Slowest relaxation of a stirred mixture of 4 species

N particles react by
A + B ⇌ 2B, k = 1 forward, 1 back
A + C ⇌ B + D, k = 1 forward, 3 back
A + D ⇌ B + C, k = 3 forward, 1 back
A + D ⇌ B + D, k = 1 forward, 1 back
B + C ⇌ B + D, k = 1 forward, 3 back
2C ⇌ 2D, k = 1 forward, 9 back
C + D ⇌ 2D, k = 1 forward, 3 back
at rates k·nn′/N, or k·n(n − 1)/N for like reactants. Bound the master equation's least nonzero decay rate Δ, over all compositions, as N → ∞.

All bounds are rounded outwards (lower ones down, upper ones up). The percentage width comes from the printed bounds.

Write dp/dt = −Hp/N. Detailed balance holds at A:B:C:D = 1:1:3:1, so H is similar to a sum of positive terms hᵢⱼ, one for each pair of particles. It conserves n(C) + n(D). Two particles: H = [[1,−2], [−1,2]] on AB,BB; H = [[1,0,0,−3], [0,4,−1,−1], [0,−3,2,−3], [−1,−1,−1,7]] on AC,AD,BC,BD; H = [[2,0,−18], [0,1,−6], [−2,−1,24]] on CC,CD,DD; and H = 0 on any other pair. So a pair term has norm at most 25.758.

Upper bounds. The fractions obey a′ = −ab − ac − 4ad + b² + bc + 4bd, b′ = ab + ac + 4ad − b² − bc − 4bd, c′ = −ac + 3ad − 2bc + 6bd − 2c² − cd + 21d², d′ = ac − 3ad + 2bc − 6bd + 2c² + cd − 21d². Near an equilibrium, linear observables are eigenfunctions up to an error of order 1/√N, so each nonzero eigenvalue x of the linearized dynamics is at least Δ. Among the species present, its matrix is minus the Jacobian. For absent species it is instead minus the rate matrix of one such particle in that background, which counts as lost when a reaction leaves two of them. A search for equilibria with low x gave these examples. By composition A:B:C:D,
1:0:0:0 has [[0,0,0,0], [0,1,0,0], [0,0,1,0], [0,0,0,4]], x(x − 1)²(x − 4) = 0, so Δ ≤ 1.
1:1:0:0 has [[1,−1,0,0], [−1,1,0,0], [0,0,3,−9], [0,0,−3,9]]/2, x²(x − 1)(x − 6) = 0, so Δ ≤ 1.
0:0:3:1 has [[7,−7,0,0], [−7,7,0,0], [0,0,13,−39], [0,0,−13,39]]/4, x²(2x − 7)(x − 13) = 0, so Δ ≤ 7/2.
6:6:3:1 has [[13,−13,0,0], [−13,13,0,0], [0,0,31,−93], [0,0,−31,93]]/16, x²(8x − 13)(4x − 31) = 0, so Δ ≤ 13/8.
1:1:3:1 has [[4,−4,0,0], [−4,4,0,0], [0,0,8,−24], [0,0,−8,24]]/3, x²(3x − 8)(3x − 32) = 0, so Δ ≤ 8/3.
1:1:6:2 has [[15,−15,0,0], [−15,15,0,0], [0,0,29,−87], [0,0,−29,87]]/10, x²(x − 3)(5x − 58) = 0, so Δ ≤ 3.

Lower bounds. H² sums products of pair terms that coincide (≥ 0), share one particle (T) or are disjoint (R ≥ 0). If T + tR ≥ κH for n particles and some fixed t, averaging over the n-subsets of N particles gives T + tR(n − 3)/(N − 3) ≥ κH(N − 2)/(n − 2). For large N the left side is at most H², so Δ ≥ κ/(n − 2). For n = 3, κ is the least generalized eigenvalue away from the zero mode. On the classes of connected states on which H acts:
AAB,ABB,BBB: H = [[2,−2,0], [−2,4,−6], [0,−2,6]], T = [[2,−6,12], [−6,20,−42], [4,−14,30]], κ² − 6κ + 1 = 0, κ = 3 − 2√2
AAC,AAD,ABC,ABD,BBC,BBD: H = [[2,0,0,−3,0,0], [0,8,−1,−1,0,0], [0,−6,4,−3,−2,−6], [−2,−2,−1,12,−2,−4], [0,0,−1,−3,6,−6], [0,0,−1,−2,−2,16]], T = [[2,0,0,−18,6,12], [0,32,−6,−9,4,10], [0,−36,16,−3,−2,−48], [−12,−18,−1,90,−16,−72], [6,12,−1,−24,30,−66], [4,10,−8,−36,−22,164]], 181κ⁵ − 4269κ⁴ + 33138κ³ − 93742κ² + 48369κ + 82959 = 0, κ = −0.6593
ACC,ACD,ADD,BCC,BCD,BDD: H = [[4,0,−18,0,−3,0], [0,6,−6,−2,−1,−6], [−2,−1,32,0,−1,−2], [0,−3,0,6,−3,−18], [−2,−1,−6,−2,10,−12], [0,−1,−2,−2,−2,38]], T = [[10,0,−162,0,0,72], [0,24,−66,0,13,−156], [−18,−11,418,8,−26,−106], [0,0,72,24,−3,−270], [0,13,−156,−2,70,−324], [8,−26,−106,−30,−54,784]], 478κ⁵ − 19851κ⁴ + 255116κ³ − 1130776κ² + 1769832κ − 563735 = 0, κ = 0.4217
CCC,CCD,CDD,DDD: H = [[6,0,−18,0], [0,4,−6,−54], [−6,−2,26,−18], [0,−2,−2,72]], T = [[24,0,−108,324], [0,82,42,−2592], [−36,14,200,−1206], [12,−96,−134,3474]], 5κ³ − 282κ² + 1977κ − 2528 = 0, κ = 1.660
That proves nothing.
For n = 4, t = 1, κ is the least generalized eigenvalue away from the zero mode. On the classes of connected states on which H acts:
AAAB,AABB,ABBB,BBBB: H = [[3,−2,0,0], [−3,6,−6,0], [0,−4,9,−12], [0,0,−3,12]], T + R = [[6,−12,12,0], [−18,48,−72,72], [12,−48,114,−216], [0,12,−54,144]], (κ − 6)(κ² − 15κ + 6) = 0, κ = (15 − √201)/2
the 8 states connected to AAAC: κ = −0.4714
the 9 states connected to AACC: κ = 0.9841
the 8 states connected to ACCC: κ = 2.580
CCCC,CCCD,CCDD,CDDD,DDDD: H = [[12,0,−18,0,0], [0,9,−6,−54,0], [−12,−3,30,−18,−108], [0,−6,−4,75,−36], [0,0,−2,−3,144]], T + R = [[120,0,−288,324,1944], [0,282,60,−3024,2592], [−192,30,736,−1008,−15336], [48,−336,−224,4254,−6552], [24,24,−284,−546,17352]], κ = 4.629
That proves nothing.

Lower bounds on Δ as n grows. Knabe's version uses only the n-particle gap ε and the pair term's norm, and the other columns are κ/(n − 2):
n | largest matrix | gap ε of H ≥ | Knabe (ε − 25.758)/(n − 2) | t = 0 | t = 1 | t = 100 | seconds
3 | 6 | 1.877 | none | fails (≈ −0.66) | fails (≈ −0.66) | fails (≈ −0.66) | 0.02
4 | 9 | 2.711 | none | fails (≈ −0.28) | fails (≈ −0.24) | fails (≈ −0.028) | 0.03
5 | 12 | 3.534 | none | fails (≈ −0.087) | fails (≈ −0.0014) | 0.339 | 0.04
7 | 20 | 4.533 | none | 0.122 | 0.269 | 0.687 | 0.09
10 | 36 | 6.238 | none | 0.171 | 0.404 | 0.872 | 0.1
15 | 72 | 10.24 | none | 0.171 | 0.557 | 0.973 | 0.3
25 | 182 | 20.92 | none | 0.171 | 0.779 | 0.9956 | 2

So 0.9956 ≤ Δ ≤ 1, a width of 0.44% of the upper bound. A worst state (uncertified) at n = 25, t = 100 has mean composition 96:≈0:4:≈0%, against 100:0:0:0% for the nearest tied best equilibrium above.